Cutting a benzenoid C₂₃H₁₃ radical of six rings into fragments: lower bounds in the extended Hubbard model

The molecule is C₂₃H₁₃, with the SMILES [CH]1C=C2C3=CC=CC4=C3C(=CC=C4)C3=C2C2=C1C=CC=C2C=C3. Its 23 carbons, numbered in that order, have one π orbital each, and the 28 bonds are 1–2–…–13, 14–15–…–23, 1–17, 3–15, 4–9, 8–13, 10–14, 14–23 and 16–21. The Hamiltonian is H = −t Σ hᵢⱼ + U Σ nᵢ↑nᵢ↓ + V Σ (nᵢ − 1)(nⱼ − 1), where hᵢⱼ = Σσ (c†ᵢσ cⱼσ + h.c.) hops along a bond. Here t = 1, U = 6 and V = 1 on the bonds, so energies are in units of t.

We bound E₀, the lowest energy of this finite lattice model with 23 π electrons, using interacting pieces of at most six atoms.

Bounds are rounded outwards (lower ones down, upper ones up). Gaps and percentages come from the printed numbers.

From above, the best determinant found gives −10.486 and a matrix-product state of bond dimension 300 gives E₀ ≤ −12.798, with a hopping energy of −22.9. For a lower bound, put xᵢ = nᵢ − 1 and qᵢ = xᵢ²/2. Since Σxᵢ = 0, the on-site terms equal 6Σqᵢ. If H is cut into pieces, E₀ is at least the sum of their lowest eigenvalues, each taken over all electron numbers N and spins S (Anderson's bound).

Start with the hexagons. Each term is shared equally among those of the six pieces that contain it. Like pieces share a row.

piece | how many | N, S | energy ≥
−(h₁₂ + h₁,₁₇ + h₂₃) − (1/2)(h₃,₁₅ + h₁₅,₁₆ + h₁₆,₁₇) + 6(q₁ + q₂) + 3(q₃ + q₁₇) + 2(q₁₅ + q₁₆) + x₁x₂ + x₁x₁₇ + x₂x₃ + (1/2)(x₃x₁₅ + x₁₅x₁₆ + x₁₆x₁₇) | 2 | 6, 0 | −2.870
−(h₃₄ + h₁₀,₁₄) − (1/2)(h₃,₁₅ + h₄₉ + h₉,₁₀ + h₁₄,₁₅) + 3(q₃ + q₄ + q₁₀ + q₁₄) + 2(q₉ + q₁₅) + x₃x₄ + x₁₀x₁₄ + (1/2)(x₃x₁₅ + x₄x₉ + x₉x₁₀ + x₁₄x₁₅) | 1 | 6, 0 | −3.131
−(h₄₅ + h₅₆ + h₆₇ + h₇₈) − (1/2)(h₄₉ + h₈₉) + 3(q₄ + q₈) + 6(q₅ + q₆ + q₇) + 2q₉ + x₄x₅ + x₅x₆ + x₆x₇ + x₇x₈ + (1/2)(x₄x₉ + x₈x₉) | 3 | 6, 0 | −2.955

So E₀ ≥ −2×2.870 − 3.131 − 3×2.955 = −17.736. The pieces' ground states disagree: ⟨h₁₆,₁₇⟩ is 0.71 in {1, 2, 3, 15, 16, 17} but 0.96 in {16, 17, 18, 19, 20, 21} (the symmetry-averaged trial state has 0.79), and ⟨q₃⟩ is 0.114 in {1, 2, 3, 15, 16, 17} but 0.154 in {3, 4, 9, 10, 14, 15} (the trial state has 0.095). Moving a little of a term to the piece where it contributes the higher energy raises the sum.

The next table tunes the shares, then adds a free-electron piece that spans the whole graph (its minimum is −Σ|one-electron levels|), and then lets overlapping pieces trade terms Sᵢ·Sⱼ, xᵢxⱼ and longer hops that cancel in the sum.

pieces | how many | atoms in each | equal | tuned | free piece | trades | gap/hopping energy | seconds
bonds | 28 | 2 | −39.37 | −39.14 | −27.81 | −27.81 | 66% | 2.9
stars (an atom and its neighbours) | 23 | 3–4 | −20.95 | −16.66 | −16.66 | −16.46 | 16% | 6.8
connected triples | 43 | 3 | −23.97 | −20.47 | −20.11 | −20.11 | 32% | 9.7
hexagons | 6 | 6 | −17.74 | −17.57 | −17.52 | −17.49 | 20% | 12
connected sets of four | 78 | 4 | −23.50 | −16.12 | −16.12 | −15.63 | 12% | 69
bonds with all their neighbours | 28 | 4–6 | −20.10 | −15.43 | −15.43 | −14.93 | 9.3% | 99

For the bonds with all their neighbours, the three steps remove 64%, 0% and 7% of the equal shares' gap. The stars end above the hexagons, although the latter have up to six atoms.

Here is a whole certificate on the stars, with the shares from the column “tuned” rounded. Copies are images under the twofold symmetry of H. A piece's slack is its mean in the symmetry-averaged trial state less its bound.

piece | copies | N, S | energy ≥ | slack
−0.5h₁₂ − 0.4h₂₃ + q₁ + 4.4q₂ − 0.1q₃ + 0.5x₁x₂ | 2 | 2, 0 or 4, 0 | −0.545 | 0.111
−0.5h₁₂ − 0.4h₁,₁₇ + 4.5q₁ + 0.9q₂ − 0.1q₁₇ + 0.5x₁x₂ + 0.2x₁x₁₇ | 2 | 2, 0 or 4, 0 | −0.556 | 0.122
−0.6h₁,₁₇ − 0.5h₁₆,₁₇ − 0.7h₁₇,₁₈ + 0.5q₁ − 0.1q₁₆ + 6q₁₇ + 0.9q₁₈ + 0.8x₁x₁₇ + 0.4x₁₆x₁₇ + 0.6x₁₇x₁₈ | 2 | 3, 1/2 or 5, 1/2 | −1.086 | 0.262
−0.6h₂₃ − 0.5(h₃₄ + h₃,₁₅) + 0.7q₂ + 6q₃ + 0.1q₁₅ + x₂x₃ + 0.6x₃x₄ + 0.5x₃x₁₅ | 2 | 3, 1/2 or 5, 1/2 | −0.953 | 0.268
−0.5(h₃₄ + h₄₉) − 0.6h₄₅ + 5.8q₄ + q₅ + 0.1q₉ + 0.4(x₃x₄ + x₄x₉) + 0.6x₄x₅ | 2 | 4, 1 | −0.887 | 0.222
−0.5(h₃,₁₅ + h₁₄,₁₅ + h₁₅,₁₆) + 0.1(q₃ + q₁₄) + 5.6q₁₅ + 0.3q₁₆ + 0.5(x₃x₁₅ + x₁₄x₁₅ + x₁₅x₁₆) | 1 | 4, 1 | −0.874 | 0.233
−0.4h₄₅ − 0.3h₅₆ + 4.5q₅ + 0.5q₆ + 0.4x₄x₅ + x₅x₆ | 2 | 3, 1/2 | −0.427 | 0.109
−0.5(h₄₉ + h₉,₁₀) − 0.4h₈₉ + 0.2(q₄ + q₁₀) + 5.9q₉ + 0.6(x₄x₉ + x₉x₁₀) + 0.7x₈x₉ | 1 | 2, 0 or 6, 0 | −0.811 | 0.241
−0.7(h₅₆ + h₆₇) + 0.5q₅ + 5q₆ + 0.9q₇ + 0.1x₆x₇ | 2 | 3, 1/2 | −0.938 | 0.164
−0.3(h₆₇ + h₇₈) + 0.5q₆ + 4.3q₇ + 0.9x₆x₇ + 0.4x₇x₈ | 2 | 3, 1/2 | −0.331 | 0.088
−0.7(h₇₈ + h₈,₁₃) − 0.6h₈₉ + 0.8(q₇ + q₁₃) + 6q₈ − 0.1q₉ + 0.6(x₇x₈ + x₈x₁₃) + 0.3x₈x₉ | 1 | 4, 1 | −1.219 | 0.271
−0.5(h₁₅,₁₆ + h₁₆,₁₇ + h₁₆,₂₁) + 0.2q₁₅ + 5.9q₁₆ + 0.1(q₁₇ + q₂₁) + 0.5x₁₅x₁₆ + 0.6(x₁₆x₁₇ + x₁₆x₂₁) | 1 | 4, 1 | −0.866 | 0.232
−0.3(h₁₇,₁₈ + h₁₈,₁₉) + 4.4q₁₈ + 0.5q₁₉ + 0.4x₁₇x₁₈ + x₁₈x₁₉ | 2 | 3, 1/2 | −0.333 | 0.092
−0.7(h₁₈,₁₉ + h₁₉,₂₀) + 0.7(q₁₈ + q₂₀) + 5q₁₉ | 1 | 3, 1/2 | −0.927 | 0.158

So E₀ ≥ −2×0.545 − 2×0.556 − 2×1.086 − 2×0.953 − 2×0.887 − 0.874 − 2×0.427 − 0.811 − 2×0.938 − 2×0.331 − 1.219 − 0.866 − 2×0.333 − 0.927 = −16.809. The slacks of all copies add up to 4.011, which is this certificate's gap, and 13% of that lies in the piece on {2, 3, 4, 15} and its image. The best entry in the table of all the cuts gives −14.93 ≤ E₀ ≤ −12.798.